Weighted clusters for a compass–Γ-type model on the CdSO₄ net, K = (1, 1), Γ = 0.5

Spins 1/2 with Pauli matrices σ = (X, Y, Z) sit on the infinite CdSO₄ net (layers of parallel chains, stacked crosswise). Its 3D cell has two sites (A1, A2), and A1(1,0,0) is A1 shifted by (1,0,0) cells. Each cell's four bonds form two symmetry classes:
class 1, K₁ = 1: x-bond A1–A1(1,0,0); y-bond A2–A2(0,1,0) (making chains)
class 2, K₂ = 1: z-bonds A1–A2, A1–A2(0,0,−1) (making chains)
H = Σ K σᵞᵢσᵞⱼ + Γ Σ (σᵅᵢσᵝⱼ + σᵝᵢσᵅⱼ) counts each bond once, with Γ = 0.5. Here γ is the bond's own axis, and α and β are the other two. Bound the ground-state energy per site, e.

Bounds are rounded outwards (lower ones down, upper ones up). Unless stated otherwise, gaps and percentages come from the printed numbers.

Let k₁, k₂ be the means of ⟨σᵞσᵞ⟩ over each class and g₁, g₂ those of ⟨σᵅσᵝ + σᵝσᵅ⟩ over each class. Then e = k₁ + k₂ + 0.5 g₁ + 0.5 g₂. A symmetry that permutes the bonds' axes permutes X, Y and Z with them, by a rotation that includes time reversal if the permutation is odd. One bond is diagonal in Bell states, with levels −1, −1, 0, 2. Term by term, e ≥ −2 × 1 = −2.0000.

Any state bounds e from above. These repeat a unit along the given cell vectors, perhaps with commuting or disjoint gates on top, so that interval arithmetic can evaluate them on the infinite lattice.
optimized unit | repeated by | e ≤
four unentangled spins | (1,1,0) (1,−1,0) (0,0,1) | −1.5 + 10⁻⁶
four spins with 8 commuting gates exp(−iθSᶻSᶻ), one a bond, in local axes | (1,1,0) (1,−1,0) (0,0,1) | −1.5248
one 16-site cluster | (2,0,0) (0,2,1) (0,2,−1) | −1.5201
one 16-site cluster joined by four 4-site gates | (2,−2,0) (1,1,1) (1,1,−1) | −1.5238

For Anderson's cluster bound, spread one cell's total couplings, 2 for k₁, 2 for k₂, 1 for g₁ and 1 for g₂, over the matching terms in a cluster, to make an operator W. Averaged over its symmetry copies, ⟨W⟩ = 2e in the ground state, so e ≥ λ/2 for its lowest eigenvalue λ. The weights can be tuned, and other terms added with weights that cancel over equivalent places, since neither changes that average. These are five of 31 clusters tried with tuned weights, each the best trade-off of bound and simplicity in its size range, except IV, picked as a weaker contrast:
I, A1 with its four neighbours: A1, A1(1,0,0), A1(−1,0,0), A2, A2(0,0,−1)
II, A1 with its four neighbours and two further sites: A1, A1(−1,0,0), A1(1,0,0), A2, A2(0,0,−1), A2(−1,0,0), A2(−1,0,−1)
III, a class-1 bond with its six neighbours: A1, A1(1,0,0), A1(−1,0,0), A1(2,0,0), A2, A2(1,0,0), A2(0,0,−1), A2(1,0,−1)
IV, a class-2 bond with two of its six neighbours and four further sites: A1, A2, A1(0,0,1), A2(0,0,−1), A1(1,0,1), A1(−1,0,1), A2(0,1,−1), A2(0,−1,−1)
V, A1 with its four neighbours and six further sites: A1, A1(1,0,0), A1(−1,0,0), A2, A2(0,0,−1), A1(2,0,0), A1(−2,0,0), A2(1,0,0), A2(−1,0,0), A2(1,0,−1), A2(−1,0,−1)

The table has certified lower bounds on e, with the number of free weights in brackets. The gap is from a row's best bound to the best trial state's energy, relative to that energy's magnitude, 1.5248.
cluster | sites | bonds by class | equal weights | tuned weights | added pair terms | added four-site terms | gap | seconds
I | 5 | 2+2 | −1.6298 | none free | −1.6003 (6) | none free | 5.0% | 0.1
II | 7 | 2+4 | −1.5772 | −1.5570 (4) | −1.5494 (59) | not run | 1.6% | 2
III | 8 | 3+4 | −1.5812 | −1.5568 (2) | −1.5489 (25) | not run | 1.6% | 1
IV | 8 | 4+3 | −1.6621 | −1.6373 (2) | −1.5956 (19) | not run | 4.6% | 0.6
V | 11 | 4+6 | −1.5639 | −1.5458 (4) | not run | not run | 1.4% | 5
On V, tuned weights close 46% of the gap from −1.5639. The 7 sites of II beat the 8 of IV by 0.0462.

Number the sites of II from 1 to 7. Each row's terms share its weight evenly.
for | terms | equal weight | mean in a ground state of that W | tuned weight
k₁ | 1–2 | 1 | −0.783 | 1.8
k₁ | 1–3 | 1 | −0.897 | 0.2
k₂ | 1–4, 1–5 | 1 | −0.305 | 1
k₂ | 2–6, 2–7 | 1 | −0.492 | 1
g₁ | 1–2 | 0.5 | −0.096 | 0.9
g₁ | 1–3 | 0.5 | −0.093 | 0.1
g₂ | 1–4, 1–5 | 0.5 | −0.682 | 0.5
g₂ | 2–6, 2–7 | 0.5 | −0.484 | 0.5
Equal weights let k₂ be −0.492 on 2–6 but −0.305 on the equivalent 1–4. Tuning gives these two terms the weights 0.50 and 0.50, and both means become −0.308 in a mixture of the tuned W's lowest states. With these rounded weights, interval Cholesky factorization proves W ≥ −3.1142, so e ≥ −1.5571. The table's −1.5570 comes from a separate certificate, with the weights tuned to seven decimals.

That optimum still tells apart operators that the lattice makes equivalent. Added terms equalize the sets (a) and (b) in turn, each the best of up to four tried, using five of the 55 further free weights.
set | added terms | mean just before its turn | weight
(a) | X₁Y₆, X₁Y₇ | 0.824 | 0.014
(a) | X₂Y₄, X₂Y₅ | 0.823 | −0.419
(a) | X₃Y₄, X₃Y₅ | 0.858 | 0.405
(b) | Y₁Z₂ | −0.046 | −0.039
(b) | Z₁Y₂ | −0.033 | −0.006
(b) | Y₁Z₃ | 0.026 | 0.043
(b) | Z₁Y₃ | −0.104 | 0.002
The eight earlier weights are now 1.507, 0.493, 0.994, 1.006, 0.81, 0.19, 0.485, 0.515. With this rounding, W ≥ −3.1037, so e ≥ −1.5519, a gain of 0.0052. With unrounded weights, the two steps bring 87% and 13% of the gain. The table's −1.5494 comes from a separate certificate, with all 59 free weights tuned to seven decimals.

The best lower bound is the table's entry for V with tuned weights, whose certificate isn't printed. So −1.5458 ≤ e ≤ −1.5248, which is 0.0248 to 0.0458 below the unentangled state's −1.5. Diagonalizing 16 sites with periods (2,−2,0) (1,1,1) (1,1,−1) gives an uncertified −1.5296.
uncertified mean | optimum of cluster V | best trial state | difference × coefficient in e
k₁ | −0.9166 | −0.9804 | −0.0638
k₂ | −0.2252 | −0.0988 | 0.1264
g₁ | −0.0452 | 0.0000 | 0.0226
g₂ | −0.7626 | −0.8913 | −0.0644
The last column adds up to 0.0208, which differs from cluster V's gap of 0.0210 owing to rounding.

Retuning cluster III, without added terms, at other values of Γ gives these bounds, beside its uncertified means:
Γ | e ≥ | k₁ | k₂ | g₁ | g₂
−0.1 | −1.3442 | −0.68 | −0.64 | 0.05 | 0.16
0.1 | −1.3442 | −0.68 | −0.64 | −0.05 | −0.16
0.3 | −1.4240 | −0.77 | −0.48 | −0.10 | −0.46
0.7 | −1.7196 | −0.95 | −0.16 | −0.04 | −0.83
0.9 | −1.9023 | −0.99 | −0.05 | −0.01 | −0.95
1.3 | −2.4941 | 0.19 | −0.47 | −1.18 | −0.52
Used as a trial state at another Γ, the original ground state has energy e + (g₁ + g₂)(Γ − 0.5), which can't be below that row's bound. Since e ≤ −1.5248, Γ = 0.9 gives g₁ + g₂ ≥ (−1.9023 + 1.5248)/0.4 ≥ −0.944 and Γ = 0.3 gives g₁ + g₂ ≤ (−1.4240 + 1.5248)/(−0.2) ≤ −0.504.